Sums of squares for a spin-½ chain with YIY, XX and XZ terms

Each site n ∈ ℤ has a spin ½, with Pauli matrices Xₙ, Yₙ, Zₙ, and

H = Σₙ [YₙYₙ₊₂ − 0.5 XₙXₙ₊₁ + 2 XₙZₙ₊₁].

Bound the ground-state energy per site, e, by writing H as a constant plus squares.

Bounds are rounded outwards (lower ones down, upper ones up), but values after ≈ are rounded to the nearest. Gaps come from the printed numbers.

Term by term, e ≥ −3.5. Anticommuting terms do better, with a term shared among its translates where that helps: (Y₁Y₃ + X₁Z₂ − 0.5X₂X₃ + X₂Z₃)² = 3.25, so e ≥ −√3.25 ≥ −1.803.

A square A†A has a nonnegative mean, and a Pauli string's lies in [−1, 1]. Write ≃ for equality once summed over translates.
A = 7 + 4X₁Z₂ − 2X₂X₃ + 4X₂Z₃ + 4Y₁Y₃ has A†A = 101 + 56X₁Z₂ − 28X₂X₃ + 56X₂Z₃ + 56Y₁Y₃ ≃ 101 − 28X₁X₂ + 112X₁Z₂ + 56Y₁Y₃.
The summand of H is then ≃ (1/56) A†A − 101/56, so e ≥ −101/56 ≈ −1.8036. That does no better than the anticommuting sets.

Matrix-product states of bond dimension χ give e ≤ −1.473 (χ = 2), −1.529 (χ = 4), −1.540 (χ = 8) and −1.542 (χ = 16 to 32). The best product state found has −1.281, which puts the correlation energy at about 0.261. Gaps to −1.542 below are fractions of that.

A semidefinite program finds the best squares built from all strings, of limited length, in a window of sites, with leftover terms of H bounded by their size:

most factors | most sites spanned | window | strings | e ≥ | gap | time
1 | 1 | 4 | 13 | −3.062 | 582% | 0.01 s
1 | 1 | 12 | 37 | −3.062 | 582% | 0.02 s
2 | 2 | 4 | 40 | −1.803 | 100% | 0.02 s
2 | 2 | 10 | 112 | −1.690 | 57% | 0.1 s
2 | 3 | 6 | 100 | −1.694 | 58% | 0.1 s
3 | 3 | 4 | 112 | −1.803 | 100% | 0.07 s
3 | 3 | 6 | 208 | −1.635 | 36% | 0.6 s
2 | 3 | 10 | 184 | −1.674 | 51% | 0.8 s
3 | 3 | 8 | 304 | −1.611 | 26% | 3 s
3 | 4 | 6 | 397 | −1.628 | 33% | 3 s

So −1.611 ≤ e ≤ −1.542. The lower bound comes from the row (3, 3, 8), by a separate certificate that is not printed.

uncertified mean | best row's optimum | trial state
YₙYₙ₊₂ | −0.470 | −0.414
XₙXₙ₊₁ | 0.219 | 0.243
XₙZₙ₊₁ | −0.516 | −0.504